19 free fermions in a polyomino of 16 squares

· · A B · ·
C D E F G H
· · I J K L
M N O · P ·

A to P are unit squares. Spinless fermions fill the lowest 19 levels λₙ of the continuum −∇² in their union, which has hard walls. Bound each level and the total energy. Which level is sin πx sin πy?

Bounds are rounded outwards (lower ones down, upper ones up). Gaps and percentages come from the printed bounds.

With area 16, the Li–Yau bound on the sum is 2π×19²/16 ≥ 141.7. Cutting the region into rectangles, and freeing each side that isn't entirely wall, lowers every level. A rectangle's levels are π² times the sum of (half-waves/length)² along x and y:

piece | size | hard on | levels/π²
ABEFIJ | 2×3 | top | 0 + (1/6)² = 1/36; 0 + (1/2)² = 1/4; (1/2)² + (1/6)² = 5/18; (1/2)² + (1/2)² = 1/2; 0 + (5/6)² = 25/36; (1/2)² + (5/6)² = 17/18; 1 + (1/6)² = 37/36; 1 + (1/2)² = 5/4; 0 + (7/6)² = 49/36; too high: (1/2)² + (7/6)² = 29/18
CD, MN | 2×1 | left, bottom, top | (1/4)² + 1 = 17/16; (3/4)² + 1 = 25/16; too high: (5/4)² + 1 = 41/16
GHKL | 2×2 | right, top | (1/4)² + (1/4)² = 1/8; (1/4)² + (3/4)² = 5/8; (3/4)² + (1/4)² = 5/8; (3/4)² + (3/4)² = 9/8; too high: (1/4)² + (5/4)² = 13/8
O | 1×1 | right, bottom | (1/2)² + (1/2)² = 1/2; too high: (1/2)² + (3/2)² = 5/2
P | 1×1 | left, right, bottom | 1 + (1/2)² = 5/4; too high: 1 + (3/2)² = 13/4

Hard partitions raise every level:

piece | size | levels/π²
AB, CD | 2×1 | (1/2)² + 1 = 5/4; 1 + 1 = 2; too high: (3/2)² + 1 = 13/4
EFGHIJKL | 4×2 | (1/4)² + (1/2)² = 5/16; (1/2)² + (1/2)² = 1/2; (3/4)² + (1/2)² = 13/16; (1/4)² + 1 = 17/16; (1/2)² + 1 = 5/4; 1 + (1/2)² = 5/4; (3/4)² + 1 = 25/16; (5/4)² + (1/2)² = 29/16; 1 + 1 = 2; (1/4)² + (3/2)² = 37/16; (1/2)² + (3/2)² = 5/2; (3/2)² + (1/2)² = 5/2; too high: (5/4)² + 1 = 41/16
MNO | 3×1 | (1/3)² + 1 = 10/9; (2/3)² + 1 = 13/9; 1 + 1 = 2; too high: (4/3)² + 1 = 25/9
P | 1×1 | 1 + 1 = 2; too high: 1 + 2² = 5

Crouzeix–Raviart levels μₙ on triangles of diameter at most h give 1/λₙ ≤ 1/μₙ + (0.1893h)² (Liu). This proves λ₂₁ ≥ 23.4, which lets the Lehmann–Goerisch method turn 20 piecewise polynomial Ritz functions into lower bounds. Level by level, there are four lower bounds and two upper ones:

n | ≥ cut | ≥ enclosing 6×4 box | ≥ Liu | ≥ Lehmann | ≤ Ritz | ≤ partitioned
1 | 0.27 | 0.89 | 2.30 | 2.33097 | 2.33099 | 3.09
2 | 1.23 | 1.71 | 3.84 | 3.87648 | 3.87650 | 4.94
3 | 2.46 | 2.74 | 6.06 | 6.12441 | 6.12443 | 8.02
4 | 2.74 | 3.08 | 7.01 | 7.10596 | 7.10600 | 10.49
5 | 4.93 | 3.56 | 8.73 | 8.88275 | 8.88282 | 10.97
6 | 4.93 | 4.93 | 9.13 | 9.28918 | 9.28925 | 12.34
7 | 6.16 | 5.00 | 10.10 | 10.23523 | 10.23528 | 12.34
8 | 6.16 | 5.82 | 11.39 | 11.53030 | 11.53035 | 12.34
9 | 6.85 | 6.64 | 11.94 | 12.07443 | 12.07448 | 12.34
10 | 9.32 | 6.85 | 12.09 | 12.25626 | 12.25633 | 14.26
11 | 10.14 | 7.47 | 13.27 | 13.46549 | 13.46557 | 15.43
12 | 10.48 | 8.01 | 14.33 | 14.55151 | 14.55161 | 17.89
13 | 10.48 | 9.32 | 15.20 | 15.46780 | 15.46794 | 19.74
14 | 11.10 | 9.93 | 15.80 | 16.07391 | 16.07402 | 19.74
15 | 12.33 | 10.14 | 17.05 | 17.34633 | 17.34653 | 19.74
16 | 12.33 | 10.48 | 17.91 | 18.22228 | 18.22267 | 19.74
17 | 13.43 | 10.96 | 19.13 | 19.49323 | 19.49382 | 19.74
18 | 15.42 | 12.33 | 19.35 | 19.73918 | 19.73922 | 22.83
19 | 15.42 | 12.33 | 21.07 | 21.54062 | 21.54277 | 24.68

Below, bracketing sums the cut and partitioned columns, and the finer Liu row and the last row sum theirs. The other rows are separate runs. Rows with a polynomial degree use Lehmann–Goerisch and Ritz, on meshes that are plain or graded towards the re-entrant corners. Liu's totals are compared with the last upper bound.

method | size | total ≥ | total ≤ | gap/upper | time
bracketing | 6 and 5 pieces | 156 | 281 | 44% | –
Liu, h = 0.50 | 358 edges | 193.9 | – | 19% | 40 ms
Liu, h = 0.13 | 6040 edges | 235.7 | – | 1.6% | 0.5 s
degree 2 | 103 functions | no bound, as Ritz value 20 is 26.22 | 261.2 | – | 5 ms
degree 3 | 250 functions | 231.6 | 241.1 | 3.9% | 20 ms
degree 3, graded | 964 functions | 237.6 | 240.1 | 1.0% | 60 ms
degree 5, graded | 4796 functions | 239.6063 | 239.6106 | 0.0018% | 0.3 s

The function sin πx sin πy vanishes on every grid line, so 2π² = 19.739… is an exact level. Only the enclosure of λ₁₈ contains it, so it is that level, and simple. It has 16 nodal domains, where Courant's theorem allows 18.